A sum of squares for free fermions on a graph of six sites and ten bonds

The c are fermion operators, and n = c†c. There are N particles. Enclose the lowest eigenvalue E₀ of
  (a) H = −3n₃ − n₄ − (2c†₁c₂ + c†₁c₃ + c†₂c₃ + 2c†₂c₄ + 2c†₂c₅ + c†₃c₄ + c†₃c₅ + c†₃c₆ + 2c†₄c₅ + 2c†₅c₆ + h.c.); N = 4
  (b) H = 2n₄ − (2c†₁c₂ − c†₁c₃ + 2c†₂c₃ + 2c†₂c₄ + 3c†₂c₅ − c†₃c₄ + 2c†₃c₅ − c†₃c₆ + 2c†₄c₅ + 2c†₅c₆ + h.c.); N = 3

Bounds are rounded outwards (lower ones down, upper ones up). Unless stated otherwise, percentages come from the rounded numbers as printed.

(a) The aim is to write the energy as a constant plus squares A†A, whose means cannot be negative. H is unchanged by complex conjugation and the site permutation (1 6)(2 5). Average the ground state over the group that these generate, and write ≃ between operators that then have equal means. Then H ≃ −3n₃ − n₄ − 8c†₁c₂ − 4c†₁c₃ − 4c†₂c₃ − 8c†₂c₄ − 4c†₂c₅ − 2c†₃c₄. Take
  A₁ = 7c₁ − 9c₂ − c₃ + 5c₄ + 3c₅
    A₁†A₁ = 49n₁ + 81n₂ + n₃ + 25n₄ + 9n₅ − (63c†₁c₂ + 7c†₁c₃ − 35c†₁c₄ − 21c†₁c₅ − 9c†₂c₃ + 45c†₂c₄ + 27c†₂c₅ + 5c†₃c₄ + 3c†₃c₅ − 15c†₄c₅ + h.c.) ≃ 49n₁ + 90n₂ + n₃ + 25n₄ − 126c†₁c₂ − 14c†₁c₃ + 70c†₁c₄ + 42c†₁c₅ + 12c†₂c₃ − 60c†₂c₄ − 54c†₂c₅ − 10c†₃c₄
  A₂ = 3c†₁ + 2c†₂ + 4c†₃
    A₂†A₂ = 29 − 9n₁ − 4n₂ − 16n₃ − (6c†₁c₂ + 12c†₁c₃ + 8c†₂c₃ + h.c.) ≃ 29 − 9n₁ − 4n₂ − 16n₃ − 12c†₁c₂ − 24c†₁c₃ − 16c†₂c₃
  A₃ = 6c†₂ + 5c†₃ + 10c†₄ + 11c†₅ + 7c†₆
    A₃†A₃ = 331 − 36n₂ − 25n₃ − 100n₄ − 121n₅ − 49n₆ − (30c†₂c₃ + 60c†₂c₄ + 66c†₂c₅ + 42c†₂c₆ + 50c†₃c₄ + 55c†₃c₅ + 35c†₃c₆ + 110c†₄c₅ + 70c†₄c₆ + 77c†₅c₆ + h.c.) ≃ 331 − 49n₁ − 157n₂ − 25n₃ − 100n₄ − 154c†₁c₂ − 70c†₁c₃ − 140c†₁c₄ − 84c†₁c₅ − 170c†₂c₃ − 340c†₂c₄ − 132c†₂c₅ − 100c†₃c₄
  (Σn − 4) ≃ −4 + 2n₁ + 2n₂ + n₃ + n₄, whose mean is 0
Let W = 2A₁†A₁ + 6A₂†A₂ + A₃†A₃ + (Σn − 4), and compare it with the energy term by term:
operator | coefficient in W | in 60H
c†₁c₂ | 2·(−126) + 6·(−12) − 154 = −478 | −480
c†₁c₃ | 2·(−14) + 6·(−24) − 70 = −242 | −240
c†₂c₃ | 2·12 + 6·(−16) − 170 = −242 | −240
c†₂c₄ | 2·(−60) − 340 = −460 | −480
c†₂c₅ | 2·(−54) − 132 = −240 | −240
c†₃c₄ | 2·(−10) − 100 = −120 | −120
n₃ | 2 + 6·(−16) − 25 + 1 = −118 | −180
n₄ | 2·25 − 100 + 1 = −49 | −60
n₁ | 2·49 + 6·(−9) − 49 + 2 = −3 | 0
c†₁c₄ | 2·70 − 140 = 0 | 0
c†₁c₅ | 2·42 − 84 = 0 | 0
n₂ | 2·90 + 6·(−4) − 157 + 2 = 1 | 0
1 | 6·29 + 331 − 4 = 501 | 0
So 60H ≃ W − 501 + 3n₁ − n₂ − 62n₃ − 11n₄ − 2c†₁c₂ + 2c†₁c₃ + 2c†₂c₃ − 20c†₂c₄. As ⟨W⟩ ≥ 0 and products of n's have means in [0, 1] and the other terms in [−½, ½], E₀ ≥ (−501 − 1 − 62 − 11 − 1 − 1 − 1 − 10)/60 = −49/5 = −9.8.

For an upper bound, take the state (unnormalized; a ket lists its sites' occupations, and its own creation operators stand in the order of those sites):
  |111100⟩ − 3|111010⟩ − 5|111001⟩ − |110101⟩ + 6|101110⟩ + 7|101101⟩ + 5|101011⟩ + |100111⟩ + 4|011110⟩ + 6|011101⟩ + 3|011011⟩ + |001111⟩ on sites 1, 2, 3, 4, 5 and 6, with ⟨c†₁c₂⟩ = ⟨c†₅c₆⟩ = 81/209, ⟨c†₁c₃⟩ = ⟨c†₃c₆⟩ = 7/209, ⟨c†₂c₃⟩ = ⟨c†₃c₅⟩ = −7/209, ⟨c†₂c₄⟩ = ⟨c†₄c₅⟩ = 50/209, ⟨c†₂c₅⟩ = 2/11, ⟨c†₃c₄⟩ = 10/209, ⟨n₃⟩ = 207/209, ⟨n₄⟩ = 141/209
This gives −8·(81/209) − 4·(7/209) − 4·(−7/209) − 8·(50/209) − 4·(2/11) − 2·(10/209) = −1220/209 from the hopping and −3·(207/209) − 141/209 = −762/209 from the site terms. So ⟨H⟩ = −1982/209 ≤ −9.4832.

Hence −9.8 ≤ E₀ ≤ −9.4832, a gap of 5.4% of the energy that the trial state gains by hopping (5.837). Numerically (uncertified) E₀ ≈ −9.5264, so the lower bound has 86% of the slack. Of the unrounded lower bound's slack in the ground state, in shares rounded to add up, the squares in turn hold 10%, under 1%, 4%, and the leftover terms 86%.

(b) Average as before. Then H ≃ 2n₄ − 8c†₁c₂ + 4c†₁c₃ − 8c†₂c₃ − 8c†₂c₄ − 6c†₂c₅ + 2c†₃c₄. Take
  A₁ = 2c₂ + 4c₃ + 5c₄ − 7c₅ + 4c₆
    A₁†A₁ = 4n₂ + 16n₃ + 25n₄ + 49n₅ + 16n₆ + (8c†₂c₃ + 10c†₂c₄ − 14c†₂c₅ + 8c†₂c₆ + 20c†₃c₄ − 28c†₃c₅ + 16c†₃c₆ − 35c†₄c₅ + 20c†₄c₆ − 28c†₅c₆ + h.c.) ≃ 16n₁ + 53n₂ + 16n₃ + 25n₄ − 56c†₁c₂ + 32c†₁c₃ + 40c†₁c₄ + 16c†₁c₅ − 40c†₂c₃ − 50c†₂c₄ − 28c†₂c₅ + 40c†₃c₄
  A₂ = 2c†₁ + 2c†₂ + c†₄ + c†₅
    A₂†A₂ = 10 − 4n₁ − 4n₂ − n₄ − n₅ − (4c†₁c₂ + 2c†₁c₄ + 2c†₁c₅ + 2c†₂c₄ + 2c†₂c₅ + c†₄c₅ + h.c.) ≃ 10 − 4n₁ − 5n₂ − n₄ − 8c†₁c₂ − 4c†₁c₄ − 4c†₁c₅ − 6c†₂c₄ − 4c†₂c₅
  A₃ = 4c†₁ − 4c†₂ − 9c†₃ − c†₄ − 8c†₅
    A₃†A₃ = 178 − 16n₁ − 16n₂ − 81n₃ − n₄ − 64n₅ + (16c†₁c₂ + 36c†₁c₃ + 4c†₁c₄ + 32c†₁c₅ − 36c†₂c₃ − 4c†₂c₄ − 32c†₂c₅ − 9c†₃c₄ − 72c†₃c₅ − 8c†₄c₅ + h.c.) ≃ 178 − 16n₁ − 80n₂ − 81n₃ − n₄ + 32c†₁c₂ + 72c†₁c₃ + 8c†₁c₄ + 64c†₁c₅ − 216c†₂c₃ − 24c†₂c₄ − 64c†₂c₅ − 18c†₃c₄
  (Σn − 3) ≃ −3 + 2n₁ + 2n₂ + n₃ + n₄, whose mean is 0
Let W = 5A₁†A₁ + 53A₂†A₂ + 2A₃†A₃ + 82(Σn − 3):
operator | in W | in 80H
c†₁c₂ | 5·(−56) + 53·(−8) + 2·32 = −640 | −640
c†₁c₃ | 5·32 + 2·72 = 304 | 320
c†₂c₃ | 5·(−40) + 2·(−216) = −632 | −640
c†₂c₄ | 5·(−50) + 53·(−6) + 2·(−24) = −616 | −640
c†₂c₅ | 5·(−28) + 53·(−4) + 2·(−64) = −480 | −480
c†₃c₄ | 5·40 + 2·(−18) = 164 | 160
n₄ | 5·25 + 53·(−1) + 2·(−1) + 82 = 152 | 160
n₂ | 5·53 + 53·(−5) + 2·(−80) + 82·2 = 4 | 0
c†₁c₅ | 5·16 + 53·(−4) + 2·64 = −4 | 0
n₃ | 5·16 + 2·(−81) + 82 = 0 | 0
c†₁c₄ | 5·40 + 53·(−4) + 2·8 = 4 | 0
n₁ | 5·16 + 53·(−4) + 2·(−16) + 82·2 = 0 | 0
1 | 53·10 + 2·178 + 82·(−3) = 640 | 0
So 80H ≃ W − 640 − 4n₂ + 8n₄ + 16c†₁c₃ − 4c†₁c₄ + 4c†₁c₅ − 8c†₂c₃ − 24c†₂c₄ − 4c†₃c₄. Thus E₀ ≥ (−640 − 4 − 8 − 2 − 2 − 4 − 12 − 2)/80 = −8.425.

For an upper bound, fill the orthogonal orbitals (−2, −1, 2, −1, −1, −2), (2, 1, 0, 0, −1, −2) and (0, 1, 1, 0, 1, 0). Then γᵢⱼ = ⟨c†ᵢcⱼ⟩ is the sum of vᵢvⱼ/|v|² over the orbitals v, so γ₁₁ = γ₆₆ = 2/3, γ₂₂ = γ₅₅ = 1/2, γ₃₃ = 3/5, γ₄₄ = γ₂₄ = γ₄₅ = 1/15, γ₁₂ = γ₅₆ = 1/3, γ₁₃ = γ₃₆ = −4/15, γ₂₃ = γ₃₅ = 1/5, γ₂₅ = 3/10, γ₃₄ = −2/15. This gives −8·(1/3) + 4·(−4/15) − 8·(1/5) − 8·(1/15) − 6·(3/10) + 2·(−2/15) = −119/15 from the hopping and 2·(1/15) = 2/15 from the site terms. So ⟨H⟩ = −39/5 = −7.8.

Hence −8.425 ≤ E₀ ≤ −7.8, a gap of 7.9% of the energy that the trial state gains by hopping (7.933). Numerically E₀ ≈ −8.0907, so the lower bound has 53% of the slack. The squares hold 4%, 1%, 12%, and the leftover terms 83%.